The Jordan–Wigner solution of a cluster–Ising model in a field on a pentagon

Each site has a spin ½ with Pauli matrices X, Y, Z, and a string is a product of these. Enclose the lowest eigenvalue E₀ of
  (a) H = X₁Z₂X₃ + X₂Z₃X₄ + X₃Z₄X₅ + X₁X₄Z₅ + Z₁X₂X₅ − 2X₁X₂ − 2X₂X₃ − 2X₃X₄ − 2X₄X₅ − 2X₁X₅ − 3Z₁ − 3Z₂ − 3Z₃ − 3Z₄ − 3Z₅
  (b) H = −X₁Z₂X₃ − X₂Z₃X₄ − X₃Z₄X₅ − X₁X₄Z₅ − Z₁X₂X₅ − 2X₁X₂ − 2X₂X₃ − 2X₃X₄ − 2X₄X₅ − 2X₁X₅ − Z₁ − Z₂ − Z₃ − Z₄ − Z₅

Bounds, including intermediate ones, are rounded outwards (lower ones down, upper ones up). Percentages come from the rounded numbers as printed.

(a) Let aⱼ = Z₁⋯Zⱼ₋₁Xⱼ and bⱼ = Z₁⋯Zⱼ₋₁Yⱼ, which all anticommute and square to 1. The parity Π = Z₁Z₂Z₃Z₄Z₅ commutes with H. Then X₁Z₂X₃ = ia₃b₁, X₂Z₃X₄ = ia₄b₂, X₃Z₄X₅ = ia₅b₃, X₁X₄Z₅ = −ia₁b₄Π, Z₁X₂X₅ = −ia₂b₅Π, X₁X₂ = ia₂b₁, X₂X₃ = ia₃b₂, X₃X₄ = ia₄b₃, X₄X₅ = ia₅b₄, X₁X₅ = −ia₁b₅Π, Z₁ = −ia₁b₁, Z₂ = −ia₂b₂, Z₃ = −ia₃b₃, Z₄ = −ia₄b₄, Z₅ = −ia₅b₅. So H = Σ Mⱼₖ iaⱼbₖ in each sector. Rotating the a's and the b's separately makes M diagonal, so the levels are Σ ±ε over its singular values ε. The level −Σε has Π = sign det M, and each change of a sign flips Π.

For Π = 1, M = [[3, 0, 0, −1, 2], [−2, 3, 0, 0, −1], [1, −2, 3, 0, 0], [0, 1, −2, 3, 0], [0, 0, 1, −2, 3]] and MMᵀ = [[14, −8, 3, −3, 8], [−8, 14, −8, 3, −3], [3, −8, 14, −8, 3], [−3, 3, −8, 14, −8], [8, −3, 3, −8, 14]], with characteristic polynomial x⁵ − 70x⁴ + 1595x³ − 14750x² + 51865x − 60516 = (x − 36)(x² − 17x + 41)². Its roots x = ε² give
  ε² = 36, so ε = 6
  ε² = 17/2 − 5√5/2, so 1.705 < ε < 1.706, twice
  ε² = 17/2 + 5√5/2, so 3.753 < ε < 3.754, twice
As det M = 246, no mode need be excited. The lowest level is at least −1.706 − 1.706 − 3.754 − 3.754 − 6 = −16.92 and at most −16.916.

For Π = −1, M = [[3, 0, 0, 1, −2], [−2, 3, 0, 0, 1], [1, −2, 3, 0, 0], [0, 1, −2, 3, 0], [0, 0, 1, −2, 3]] and MMᵀ = [[14, −8, 3, 3, −8], [−8, 14, −8, 3, 3], [3, −8, 14, −8, 3], [3, 3, −8, 14, −8], [−8, 3, 3, −8, 14]], with characteristic polynomial x⁵ − 70x⁴ + 1595x³ − 13310x² + 46585x − 58564 = (x − 4)(x² − 33x + 121)². Its roots x = ε² give
  ε² = 4, so ε = 2
  ε² = 33/2 − 11√5/2, so 2.049 < ε < 2.05, twice
  ε² = 33/2 + 11√5/2, so 5.366 < ε < 5.367, twice
As det M = 242, the lowest mode must be excited. The lowest level is at least −2.05 − 2.05 − 5.367 − 5.367 + 2 = −12.834 and at most −12.830.

So −16.920 ≤ E₀ ≤ −16.916, and the ground state has Π = 1. The term-by-term bound, −30, is 77% deeper than this lower bound.

(b) For Π = 1, M = [[1, 0, 0, 1, 2], [−2, 1, 0, 0, 1], [−1, −2, 1, 0, 0], [0, −1, −2, 1, 0], [0, 0, −1, −2, 1]] and MMᵀ = [[6, 0, −1, 1, 0], [0, 6, 0, −1, 1], [−1, 0, 6, 0, −1], [1, −1, 0, 6, 0], [0, 1, −1, 0, 6]], with characteristic polynomial x⁵ − 30x⁴ + 355x³ − 2070x² + 5945x − 6724 = (x − 4)(x² − 13x + 41)². Its roots x = ε² give
  ε² = 4, so ε = 2
  ε² = 13/2 − √5/2, so 2.319 < ε < 2.32, twice
  ε² = 13/2 + √5/2, so 2.76 < ε < 2.761, twice
As det M = 82, no mode need be excited. The lowest level is at least −2 − 2.32 − 2.32 − 2.761 − 2.761 = −12.162 and at most −12.158.

For Π = −1, M = [[1, 0, 0, −1, −2], [−2, 1, 0, 0, −1], [−1, −2, 1, 0, 0], [0, −1, −2, 1, 0], [0, 0, −1, −2, 1]] and MMᵀ = [[6, 0, −1, −1, 0], [0, 6, 0, −1, −1], [−1, 0, 6, 0, −1], [−1, −1, 0, 6, 0], [0, −1, −1, 0, 6]], with characteristic polynomial x⁵ − 30x⁴ + 355x³ − 2070x² + 5945x − 6724 = (x − 4)(x² − 13x + 41)². Its roots x = ε² give
  ε² = 4, so ε = 2
  ε² = 13/2 − √5/2, so 2.319 < ε < 2.32, twice
  ε² = 13/2 + √5/2, so 2.76 < ε < 2.761, twice
As det M = −82, no mode need be excited. The lowest level is at least −2 − 2.32 − 2.32 − 2.761 − 2.761 = −12.162 and at most −12.158.

So −12.162 ≤ E₀ ≤ −12.158, and these bounds do not separate the two parities. The term-by-term bound, −20, is 64% deeper than this lower bound.